Sum-rule bounds on the frontier π polarizability of quinazoline

Quinazoline, C₈H₆N₂, has the SMILES c1ccc2ncncc2c1, whose order numbers its heavy atoms. It is held planar, with these (y, z) in Å: C1 (0.60, −2.14), C2 (−0.82, −2.10), C3 (−1.50, −0.90), C4 (−0.78, 0.32), N5 (−1.45, 1.51), C6 (−0.71, 2.60), N7 (0.65, 2.69), C8 (1.30, 1.54), C9 (0.65, 0.28), C10 (1.33, −0.97). Hydrogens lie on the outer bisectors, with C–H = 1.09 Å. Ĥ is the Coulomb Hamiltonian of 8 of its 10 valence π electrons (60 electrons in all are frozen) in 8 orbitals: π₂² π₃² π₄² π₅² of Hartree–Fock (RHF) in 6-31G, and the lowest 4 of the 5 virtual π combinations closest to the STO-3G space. Its rounded integrals define a finite-basis problem, not the continuum one. Energies are in Eh, with totals counted from E(RHF) = −415.163 Eh. The Fock levels are π₂ −0.494, π₃ −0.442 (28% on N5), π₄ −0.359, π₅ −0.327 (24% on C3), π₆ 0.127 (27% on C8), π₇ 0.174 (23% on C6), π₈ 0.255 and π₉ 0.333. Percentages are uncertified weights of orbitals on atoms and, below, of vectors in excitations i → a of the RHF determinant (only the largest are listed).

ψ is the lowest of 1764 ¹A′ states (in Cs). An excited state n, at ω above it, has strength s = |⟨n|Z|ψ⟩|², where Z sums the electrons' coordinates. Bound α_zz = 2Σs/ω, and likewise α_yy, in atomic units, from the sums m_k = Σsωᵏ, which are expectation values in ψ, and a sharp floor under ω. Bounds are rounded outwards. Widths are taken from the printed bounds; other table entries, intermediate steps and diagnostics use unrounded values.

Z takes ψ into 1763 excited ¹A′ states, as 42% π₄ → π₆ and 39% π₅ → π₇. The lowest (33% π₄ → π₆) has ω ≥ Δ = 0.245. Both ψ and Δ come from an untimed diagonalization, and are then verified. The sums are m₀ = 10.1729, m₁ = 4.01368, m₂ = 1.67767 and m₃ = 0.781920. Putting every ω at Δ gives Unsöld's α_zz ≤ 2m₀/Δ = 20.346/0.245 ≈ 83.1. The mean is a₁ = m₁/m₀ = 0.39455, so by convexity α_zz ≥ 20.346/0.39455 ≈ 51.5. With the variance b₁² = m₂/m₀ − a₁² ≈ 0.00925, the worst case is a 2×2 matrix with elements a₁, b₁ and a* that has one level at Δ. That needs a* = 0.245 + 0.00925/(0.39455 − 0.245) ≈ 0.307, so α_zz ≤ 20.346/(0.39455 − 0.00925/0.3068) ≈ 55.9. From m₃ the true element is a₂ ≈ 0.8810, and 20.346/(0.39455 − 0.00925/0.8810) ≈ 52.97 is a lower bound again. In general the sums through m_2k fix k Lanczos steps, and α_zz = 2m₀/(a₁ − b₁²/(a₂ − b₂²/…)). As the derivatives of 1/ω alternate in sign, this is too low when cut off after a_k (Gauss), and too high when closed by the a* that puts a pole at Δ (Radau):
k | a_k | b_k | a* | α_zz ≥ | ≤ | width/middle
1 | 0.3945 | 0.09616 | 0.3068 | 51.5 | 55.9 | 8.2%
2 | 0.8810 | 0.2865 | 0.3879 | 52.97 | 53.44 | 0.88%
3 | 1.028 | 0.4817 | 0.6077 | 53.12 | 53.23 | 0.21%
4 | 1.308 | 0.5458 | 0.6704 | 53.155 | 53.180 | 0.047%
5 | 1.479 | 0.6835 | 0.8225 | 53.1630 | 53.1704 | 0.014%

The 5 steps take 15 ms. At k = 2, Gauss puts the rounded strengths 9.82 at 0.376 and 0.36 at 0.899, and Radau 0.77 at 0.245, 9.21 at 0.394 and 0.19 at 1.025. The uncertified spectrum's main lines are 2.86 at 0.353 (24% π₅ → π₇), 1.31 at 0.381 (20% π₃ → π₆) and 4.18 at 0.385 (15% π₅ → π₇). Radau's pole at Δ gives 12% of its bound, but the real level only 0.51% of α_zz. The upper side has 59% of the unrounded slack. The oscillator strengths sum to 2m₁ = 8.03, against 8 active electrons.

Y takes ψ into 1763 excited ¹A′ states, as 28% π₅ → π₆, 27% π₄ → π₇ and 22% π₃ → π₈. The lowest (33% π₄ → π₆) has ω ≥ Δ = 0.245. Here m₀ = 6.854, so α_yy ≤ 13.71/0.245 ≈ 56.0, and then:
k | a_k | b_k | a* | α_yy ≥ | ≤ | width/middle
1 | 0.4458 | 0.1066 | 0.3016 | 30.7 | 33.6 | 9.0%
2 | 0.6833 | 0.3145 | 0.5041 | 31.94 | 32.45 | 1.6%
3 | 0.8947 | 0.3748 | 0.6048 | 32.18 | 32.30 | 0.37%
4 | 1.228 | 0.5107 | 0.6635 | 32.225 | 32.252 | 0.084%

By each table's last row, the difference α_zz − α_yy lies in [20.9110, 20.9454], and its sign is settled at k = 1. At a frequency ν < 0.245, 2/ω becomes 1/(ω − ν) + 1/(ω + ν). At k = 5, the ν² coefficient of α_zz lies in [379.8, 381.2], and α_zz(ν) in:
ν | k = 1 | k = 2 | k = 5
0.073 | [53.3, 59.1] | [55.02, 55.72] | [55.270, 55.287]
0.15 | [60.2, 74.3] | [62.8, 65.2] | [63.41, 63.53]
0.22 | [74.8, 166.6] | [80.1, 101.0] | [81.8, 84.0]